An exotic atom with one p̄, three K⁻ and one π⁻ around a charge 5

One p̄, three K⁻ and one π⁻, with masses rounded to 6.7, 7/2 and 1, move in the continuum around a fixed point charge, with Coulomb forces alone: H = Σ (pᵢ²/(2mᵢ) − 5/rᵢ) + Σ 1/rᵢⱼ. The K⁻ are bosons. Bound the lowest energy E.

Final and intermediate bounds are rounded outwards (lower ones down, upper ones up). Gaps come from the printed bounds.

1. No repulsion. The 1s orbitals have exponents 67/2, 35/2 and 5 and energies −335/4, −175/4 and −25/2, so E ≥ −335/4 − 3·(175/4) − 25/2 = −227.5.

2. Pair projections. By Cauchy–Schwarz, 1/rᵢⱼ is at least 1/⟨rᵢⱼ⟩ times the projector on both being in 1s. For 1s exponents a and b, ⟨r⟩ = 3/(2a) + 3/(2b) − (3a² + 7ab + 3b²)/(2(a + b)³). With lengths in units of 1/5:
p̄K⁻: ⟨r⟩ = 3/13.4 + 3/7 − (3·6.7² + 7·6.7·(7/2) + 3·(7/2)²)/(2·10.2³) ≤ 0.4944, and 5/0.4944 ≥ 10.113
p̄π⁻: ⟨r⟩ = 3/13.4 + 3/2 − (3·6.7² + 7·6.7 + 3·1²)/(2·7.7³) ≤ 1.522, and 5/1.522 ≥ 3.285
K⁻K⁻: ⟨r⟩ = 35/(16·(7/2)) = 0.625, and 5/0.625 = 8
K⁻π⁻: ⟨r⟩ = 3/7 + 3/2 − (3·(7/2)² + 7·(7/2) + 3·1²)/(2·(9/2)³) ≤ 1.577, and 5/1.577 ≥ 3.170
Leaving 1s costs at least 62.81 for p̄, 32.81 for K⁻ and 9.37 for π⁻. The projectors commute, so it's enough to list the extra energy by how many of each species stay in 1s:
(1, 3, 1): 3·10.113 + 3.285 + 3·8 + 3·3.170 = 67.134
(1, 3, 0): 9.37 + 3·10.113 + 3·8 = 63.709
(1, 2, 1): 32.81 + 2·10.113 + 3.285 + 8 + 2·3.170 = 70.661
(1, 2, 0): 32.81 + 9.37 + 2·10.113 + 8 = 70.406
(1, 1, 1): 2·32.81 + 10.113 + 3.285 + 3.170 = 82.188
(0, 3, 1): 62.81 + 3·8 + 3·3.170 = 96.32
In all other cases the excitations alone cost more than the first row. The least is at (1, 3, 0), so E ≥ −455/2 + 63.709 ≥ −163.80.

3. A trial state. The orbital e^(−ar) has ⟨p²⟩ = a² and ⟨1/r⟩ = a, and repels e^(−br) by ab(a² + 3ab + b²)/(a + b)³. Use e^(−32r) for p̄, e^(−13r) for K⁻ and e^(−r) for π⁻.
p̄: 32²/13.4 − 5·32 ≤ −83.58
K⁻: 13²/7 − 5·13 ≤ −40.85
π⁻: 1²/2 − 5 = −4.5
p̄K⁻: ⟨1/r⟩ = 32·13·(32² + 3·32·13 + 13²)/45³ ≤ 11.144
p̄π⁻: ⟨1/r⟩ = 32·(32² + 3·32 + 1²)/33³ ≤ 0.999
K⁻K⁻: ⟨1/r⟩ = 5·13/8 = 8.125
K⁻π⁻: ⟨1/r⟩ = 13·(13² + 3·13 + 1²)/14³ ≤ 0.991
E ≤ −83.58 − 3·40.85 − 4.5 + 3·11.144 + 0.999 + 3·8.125 + 3·0.991 ≤ −148.85.

Result: −163.80 ≤ E ≤ −148.85. The gap is 19.0% of the trial energy's rise above step 1, 78.65. The trial orbitals correspond to charges of about 4.78 for p̄, 3.71 for K⁻ and 1.00 for π⁻. Step 2 is limited by the escape of one π⁻ from 1s, which saves 3.425 against (1, 3, 1).

Second case. One p̄, three K⁻ and one π⁻, with masses rounded to 6.7, 7/2 and 1, move in the continuum around a fixed point charge, with Coulomb forces alone: H = Σ (pᵢ²/(2mᵢ) − 12/rᵢ) + Σ 1/rᵢⱼ.

1. No repulsion. The 1s orbitals have exponents 80.4, 42 and 12 and energies −482.4, −252 and −72, so E ≥ −482.4 − 3·252 − 72 = −1310.4.

2. Pair projections. With lengths in units of 1/12:
p̄K⁻: ⟨r⟩ = 3/13.4 + 3/7 − (3·6.7² + 7·6.7·(7/2) + 3·(7/2)²)/(2·10.2³) ≤ 0.4944, and 12/0.4944 ≥ 24.27
p̄π⁻: ⟨r⟩ = 3/13.4 + 3/2 − (3·6.7² + 7·6.7 + 3·1²)/(2·7.7³) ≤ 1.522, and 12/1.522 ≥ 7.88
K⁻K⁻: ⟨r⟩ = 35/(16·(7/2)) = 0.625, and 12/0.625 = 19.2
K⁻π⁻: ⟨r⟩ = 3/7 + 3/2 − (3·(7/2)² + 7·(7/2) + 3·1²)/(2·(9/2)³) ≤ 1.577, and 12/1.577 ≥ 7.60
Leaving 1s costs at least 361.8 for p̄, 189 for K⁻ and 54 for π⁻.
(1, 3, 1): 3·24.27 + 7.88 + 3·19.2 + 3·7.60 = 161.09
(1, 3, 0): 54 + 3·24.27 + 3·19.2 = 184.41
(1, 2, 1): 189 + 2·24.27 + 7.88 + 19.2 + 2·7.60 = 279.82
(0, 3, 1): 361.8 + 3·19.2 + 3·7.60 = 442.2
In all other cases the excitations alone cost more than the first row. The least is at (1, 3, 1), so E ≥ −1310.4 + 161.09 ≥ −1149.4.

3. A trial state. Use e^(−78r) for p̄, e^(−38r) for K⁻ and e^(−9r) for π⁻.
p̄: 78²/13.4 − 12·78 ≤ −481.9
K⁻: 38²/7 − 12·38 ≤ −249.7
π⁻: 9²/2 − 12·9 = −67.5
p̄K⁻: ⟨1/r⟩ = 78·38·(78² + 3·78·38 + 38²)/116³ ≤ 31.19
p̄π⁻: ⟨1/r⟩ = 78·9·(78² + 3·78·9 + 9²)/87³ ≤ 8.82
K⁻K⁻: ⟨1/r⟩ = 5·38/8 = 23.75
K⁻π⁻: ⟨1/r⟩ = 38·9·(38² + 3·38·9 + 9²)/47³ ≤ 8.41
E ≤ −481.9 − 3·249.7 − 67.5 + 3·31.19 + 8.82 + 3·23.75 + 3·8.41 ≤ −1099.6.

Result: −1149.4 ≤ E ≤ −1099.6. The gap is 23.6% of the trial energy's rise above step 1, 210.8. The trial orbitals correspond to charges of about 11.6 for p̄, 10.9 for K⁻ and 9.00 for π⁻.

Third case. One p̄, three K⁻ and one π⁻, with masses rounded to 6.7, 7/2 and 1, move in the continuum around a fixed point charge, with Coulomb forces alone: H = Σ (pᵢ²/(2mᵢ) − 20/rᵢ) + Σ 1/rᵢⱼ.

1. No repulsion. The 1s orbitals have exponents 134, 70 and 20 and energies −1340, −700 and −200, so E ≥ −1340 − 3·700 − 200 = −3640.

2. Pair projections. With lengths in units of 1/20:
p̄K⁻: ⟨r⟩ = 3/13.4 + 3/7 − (3·6.7² + 7·6.7·(7/2) + 3·(7/2)²)/(2·10.2³) ≤ 0.4944, and 20/0.4944 ≥ 40.45
p̄π⁻: ⟨r⟩ = 3/13.4 + 3/2 − (3·6.7² + 7·6.7 + 3·1²)/(2·7.7³) ≤ 1.522, and 20/1.522 ≥ 13.14
K⁻K⁻: ⟨r⟩ = 35/(16·(7/2)) = 0.625, and 20/0.625 = 32
K⁻π⁻: ⟨r⟩ = 3/7 + 3/2 − (3·(7/2)² + 7·(7/2) + 3·1²)/(2·(9/2)³) ≤ 1.577, and 20/1.577 ≥ 12.68
Leaving 1s costs at least 1005 for p̄, 525 for K⁻ and 150 for π⁻.
(1, 3, 1): 3·40.45 + 13.14 + 3·32 + 3·12.68 = 268.53
(1, 3, 0): 150 + 3·40.45 + 3·32 = 367.35
(1, 2, 1): 525 + 2·40.45 + 13.14 + 32 + 2·12.68 = 676.4
(0, 3, 1): 1005 + 3·32 + 3·12.68 = 1139.04
In all other cases the excitations alone cost more than the first row. The least is at (1, 3, 1), so E ≥ −3640 + 268.53 ≥ −3371.5.

3. A trial state. Use e^(−130r) for p̄, e^(−66r) for K⁻ and e^(−17r) for π⁻.
p̄: 130²/13.4 − 20·130 ≤ −1338.8
K⁻: 66²/7 − 20·66 ≤ −697.7
π⁻: 17²/2 − 20·17 = −195.5
p̄K⁻: ⟨1/r⟩ = 130·66·(130² + 3·130·66 + 66²)/196³ ≤ 53.56
p̄π⁻: ⟨1/r⟩ = 130·17·(130² + 3·130·17 + 17²)/147³ ≤ 16.58
K⁻K⁻: ⟨1/r⟩ = 5·66/8 = 41.25
K⁻π⁻: ⟨1/r⟩ = 66·17·(66² + 3·66·17 + 17²)/83³ ≤ 15.72
E ≤ −1338.8 − 3·697.7 − 195.5 + 3·53.56 + 16.58 + 3·41.25 + 3·15.72 ≤ −3279.2.

Result: −3371.5 ≤ E ≤ −3279.2. The gap is 25.6% of the trial energy's rise above step 1, 360.8. The trial orbitals correspond to charges of about 19.4 for p̄, 18.9 for K⁻ and 17.0 for π⁻.